Proving Temple's hypothesis for ¹Σ⁺, ³Σ⁺ and ³Π in He₃H⁵⁺ (line, R = 0.8 bohr)

Two electrons move in the continuum around fixed nuclei: He(1), He(2), He(3) and H lie on a line in that order, with spacing R, where R = 0.8. In atomic units Ĥ = h₁ + h₂ + 1/r₁₂, with h = −∇²/2 − 2/r_He(1) − 2/r_He(2) − 2/r_He(3) − 1/r_H. Energies omit the nuclear repulsion, 2/0.8 + 2·4/0.8 + 2/1.6 + 4/1.6 + 2/2.4 ≈ 17.083. The point group is C∞v, of whose rotations about the z axis only multiples of 45° are used to sort the states. In each of the sectors ¹Σ⁺ (totally symmetric), ³Σ⁺ and ³Π (transforming like x), the levels are E₀ ≤ E₁ ≤ …, with each multiplet counted once. How much repulsion must a bound on E₁ keep for Temple's inequality to bound E₀?

Bounds are rounded outwards (lower ones and ρ down, upper ones up). Gaps and widths come from the printed numbers, and the gaps are rounded up.

For a normalized ψ of K symmetrized correlated Gaussians, λ = ⟨Ĥ⟩ is an upper bound and r = (Ĥ − λ)ψ is the residual. If λ < ρ ≤ E₁, then (Ĥ − E₀)(Ĥ − ρ) ≥ 0, which gives Temple's E₀ ≥ λ − ‖r‖²/(ρ − λ). Even with half its kinetic energy, h is certified to stay above −10.2. So with T the electrons' kinetic energy and any s > 0, Ĥ + c ≥ (T + s)/2 for c = 20.4 + s/2. Dividing the product by Ĥ + c discounts the residual's short wavelengths, and gives the weighted bound E₀ ≥ λ − μ(ρ + c)/(ρ − λ) for a certified μ ≥ 2⟨r|(T + s)⁻¹|r⟩. Both norms are rounded up far enough to cover the rounding of λ.

The states of h below −1.15 are counted by the eigenvalues above 1 of its Birman–Schwinger kernel. Expanding that in 2024 Sturmians, with a bound on the rest, shows that eigenvalue number 31 is at most 0.981, so there are only 30: 10×σ + 6×π + 3×δ + φ. Gaussian orbitals |i⟩ approximate those, and 5×σ + 3×π + δ more, marked °, allow for correlation. Bounds on their residuals prove h ≥ Σ eᵢ|i⟩⟨i| − 1.15(1 − P), where P projects on all 43. These are the main ones used below, with their radius about the centre of charge, their mean inverse distance from each kind of centre (which shows where they sit) and their e:

orbital | √⟨r²⟩ | ⟨1/r_He(1)⟩ | ⟨1/r_He(2)⟩ | ⟨1/r_He(3)⟩ | ⟨1/r_H⟩ | e
1σ | 0.722 | 1.20 | 2.15 | 1.58 | 0.75 | −7.648
2σ | 1.04 | 1.48 | 1.22 | 1.61 | 0.94 | −5.881
3σ | 1.36 | 1.25 | 1.27 | 1.00 | 1.04 | −4.061
1π | 1.26 | 0.78 | 1.01 | 0.90 | 0.62 | −3.804
4σ | 1.7 | 0.70 | 0.73 | 0.78 | 0.55 | −2.928
5σ | 2.0 | 0.63 | 0.79 | 0.90 | 0.87 | −2.716
2π | 1.8 | 0.70 | 0.69 | 0.71 | 0.64 | −2.630
6σ | 2.6 | 0.66 | 0.62 | 0.49 | 0.48 | −1.985
4π | 2.6 | 0.48 | 0.46 | 0.47 | 0.49 | −1.619
9σ | 3.6 | 0.36 | 0.41 | 0.45 | 0.42 | −1.482
5π | 3.4 | 0.39 | 0.40 | 0.41 | 0.37 | −1.475
10σ | 4.5 | 0.37 | 0.36 | 0.30 | 0.28 | −1.189
8π° | 2.2 | 0.74 | 0.90 | 1.05 | 0.69 | −0.582
13σ° | 2.1 | 0.81 | 1.35 | 1.59 | 0.72 | −0.482
14σ° | 2.2 | 1.52 | 1.92 | 0.79 | 0.55 | −0.060

Without repulsion a configuration has its bare energy, the sum of its e. A state with an electron outside P is only known to lie above −7.648 − 1.15 = −8.798, a ceiling on every bound from these orbitals. Bazley's projection restores part of the repulsion: by Cauchy–Schwarz, 1/r₁₂ is at least the operator that is (Q r₁₂ Q)⁻¹ on a set Q of configurations and 0 elsewhere, so that replacement lowers every level. A bound is set either by an eigenvalue of the matrix inside Q or by something left outside. Q starts from the lowest two configurations. Each later step adds the lowest one outside if that holds the bound down, and otherwise the one that gains most at that step. The first few give a certificate: with their bare energies D on a diagonal and a rounded matrix M ≥ Q r₁₂ Q, completing squares in D + M⁻¹ − x leaves as many negative ones as there are eigenvalues below x. That is done with the exact M⁻¹ and shown rounded, without terms under 0.0005, and rounding M and x can leave it a little below the table's row for the same configurations. The conclusions use each table's last row, and not these short certificates. Each table also shows how far below λ the two bounds on E₀ fall with that ρ, rounded up.

¹Σ⁺ has 15·16/2 (σ⊗σ) + 9·10/2 (π⊗π) + 4·5/2 (δ⊗δ) + 1·2/2 (φ⊗φ) = 176 configurations. With K = 256 (34 s), λ = −13.957396, ‖r‖² = 0.293, s = 5, c = 22.9 and μ = 1.81×10⁻⁵.

added to Q | its bare energy | ρ set by | ρ | ρ − λ | Temple gap | weighted gap
nothing |  | 1σ 2σ | −13.529 | 0.428396 | 0.684 | 0.000396
(1σ)² | −7.648 − 7.648 = −15.296 | 1σ 2σ | −13.529 | 0.428396 | 0.684 | 0.000396
1σ 2σ | −7.648 − 5.881 = −13.529 | Q's matrix | −12.442 | 1.515396 | 0.194 | 0.000125
1σ 5σ | −7.648 − 2.716 = −10.364 | Q's matrix | −12.401 | 1.556396 | 0.189 | 0.000123
1σ 13σ° | −7.648 − 0.482 = −8.130 | Q's matrix | −12.387 | 1.570396 | 0.187 | 0.000122
1σ 9σ | −7.648 − 1.482 = −9.130 | Q's matrix | −12.369 | 1.588396 | 0.185 | 0.000121
2σ 4σ | −5.881 − 2.928 = −8.809 | Q's matrix | −12.353 | 1.604396 | 0.183 | 0.000119
all 176 |  | Q's matrix | −12.265 | 1.692396 | 0.174 | 0.000114

Dropping the repulsion already gives ρ > λ. For the first three, with x = −12.403:

rows of M | rows of M⁻¹, to four decimals | diagonal of D + M⁻¹ − x
0.919  −0.006  −0.032 | 1.0889  0.0132  0.0198 | −1.8041
−0.006  0.920  −0.282 | 0.0132  1.1375  0.1646 | 0.0115
−0.032  −0.282  1.951 | 0.0198  0.1646  0.5367 | 2.5757

The quadratic form is about 2.576(v₃ + 0.008v₁ + 0.064v₂)² − 1.804(v₁ − 0.007v₂)² + 0.0011v₂². Outside Q nothing is below (2σ)² at −11.762, so E₁ ≥ −12.403, against the table's −12.401.

³Σ⁺ has 15·14/2 (σ⊗σ) + 9·8/2 (π⊗π) + 4·3/2 (δ⊗δ) = 147 configurations. With K = 256 (38 s), λ = −12.716267, ‖r‖² = 0.309, s = 5, c = 22.9 and μ = 1.88×10⁻⁵.

added to Q | its bare energy | ρ set by | ρ | ρ − λ | Temple gap | weighted gap
nothing |  | 1σ 3σ | −11.709 | 1.007267 | 0.307 | 0.000209
1σ 2σ | −7.648 − 5.881 = −13.529 | 1σ 3σ | −11.709 | 1.007267 | 0.307 | 0.000209
1σ 3σ | −7.648 − 4.061 = −11.709 | Q's matrix | −11.015 | 1.701267 | 0.182 | 0.000132
2σ 5σ | −5.881 − 2.716 = −8.597 | Q's matrix | −11.001 | 1.715267 | 0.181 | 0.000131
1σ 6σ | −7.648 − 1.985 = −9.633 | Q's matrix | −10.990 | 1.726267 | 0.179 | 0.000130
1σ 14σ° | −7.648 − 0.060 = −7.708 | Q's matrix | −10.983 | 1.733267 | 0.179 | 0.000130
1σ 10σ | −7.648 − 1.189 = −8.837 | Q's matrix | −10.975 | 1.741267 | 0.178 | 0.000129
all 147 |  | Q's matrix | −10.940 | 1.776267 | 0.174 | 0.000127

Dropping the repulsion already gives ρ > λ. For the first three, with x = −11.002:

rows of M | rows of M⁻¹, to four decimals | diagonal of D + M⁻¹ − x
1.385  −0.012  −0.030 | 0.7223  0.0081  0.0114 | −1.8047
−0.012  1.440  −0.260 | 0.0081  0.7105  0.0888 | 0.0035
−0.030  −0.260  2.083 | 0.0114  0.0888  0.4913 | 2.8963

The quadratic form is about 2.896(v₃ + 0.004v₁ + 0.031v₂)² − 1.805(v₁ − 0.004v₂)² + 0.0009v₂². Outside Q nothing is below 1σ 4σ at −10.576, so E₁ ≥ −11.002, against the table's −11.001.

³Π has 15·9 (σ⊗π) + 9·4 (π⊗δ) + 4·1 (δ⊗φ) = 175 configurations. With K = 256 (44 s), λ = −10.660475, ‖r‖² = 0.202, s = 5, c = 22.9 and μ = 5.78×10⁻⁵. This ψ also reaches ³Φ, which Bazley's bound puts above −8.798.

added to Q | its bare energy | ρ set by | ρ | ρ − λ | Temple gap | weighted gap
nothing |  | 1σ 2π | −10.278 | 0.382475 | 0.529 | 0.001908
1σ 1π | −7.648 − 3.804 = −11.452 | 1σ 2π | −10.278 | 0.382475 | 0.529 | 0.001908
1σ 2π | −7.648 − 2.630 = −10.278 | Q's matrix | −9.715 | 0.945475 | 0.214 | 0.000807
1σ 5π | −7.648 − 1.475 = −9.123 | Q's matrix | −9.702 | 0.958475 | 0.211 | 0.000796
1σ 8π° | −7.648 − 0.582 = −8.230 | Q's matrix | −9.688 | 0.972475 | 0.208 | 0.000786
2σ 4π | −5.881 − 1.619 = −7.500 | 2σ 1π | −9.685 | 0.975475 | 0.208 | 0.000784
2σ 1π | −5.881 − 3.804 = −9.685 | Q's matrix | −9.685 | 0.975475 | 0.208 | 0.000784
all 175 |  | Q's matrix | −9.666 | 0.994475 | 0.204 | 0.000770

Dropping the repulsion already gives ρ > λ. For the first three, with x = −9.702:

rows of M | rows of M⁻¹, to four decimals | diagonal of D + M⁻¹ − x
1.422  −0.024  −0.010 | 0.7034  0.0104  0.0036 | −1.0466
−0.024  1.777  −0.457 | 0.0104  0.5840  0.0822 | 0.0080
−0.010  −0.457  3.250 | 0.0036  0.0822  0.3193 | 0.8983

The quadratic form is about −1.047(v₁ − 0.010v₂ − 0.003v₃)² + 0.898(v₃ + 0.091v₂)² + 0.0006v₂². Outside Q nothing is below 2σ 1π at −9.685, so E₁ ≥ −9.702.

Below, E₀ is enclosed by λ and the smallest gap. Separate Ritz calculations bound E₁ from above. The width of E₀'s enclosure is given relative to the ionization energy (the ion's ground energy, from a separate trial function, less this level's upper bound: −7.646 + 13.957 = 6.311 for ¹Σ⁺, −7.646 + 12.716 = 5.070 for ³Σ⁺, −7.646 + 10.660 = 3.014 for ³Π).

sector | leading configurations of E₀ → E₁ (uncertified) | E₀ | width | E₁ | E₁ − E₀
¹Σ⁺ | (1σ)² (97%) → 1σ 2σ (97%) | [−13.957510, −13.957396] | 0.0018% | [−12.265, −12.186] | [1.692, 1.772]
³Σ⁺ | 1σ 2σ (99%) → 1σ 3σ (98%) | [−12.716394, −12.716267] | 0.0025% | [−10.94, −10.924] | [1.776, 1.793]
³Π | 1σ 1π (98%) → 1σ 2π (97%) | [−10.661245, −10.660475] | 0.026% | [−9.666, −9.650] | [0.994, 1.012]

The second Ritz value of ψ's Gaussians, −10.908 in ³Σ⁺ and −9.629 in ³Π, is above E₁ and would be a false ρ. The lowest triplet is ³Σ⁺, as the same methods give ³Π ≥ −10.661245, ³Δ ≥ −9.328 and at least −8.798 in every other sector.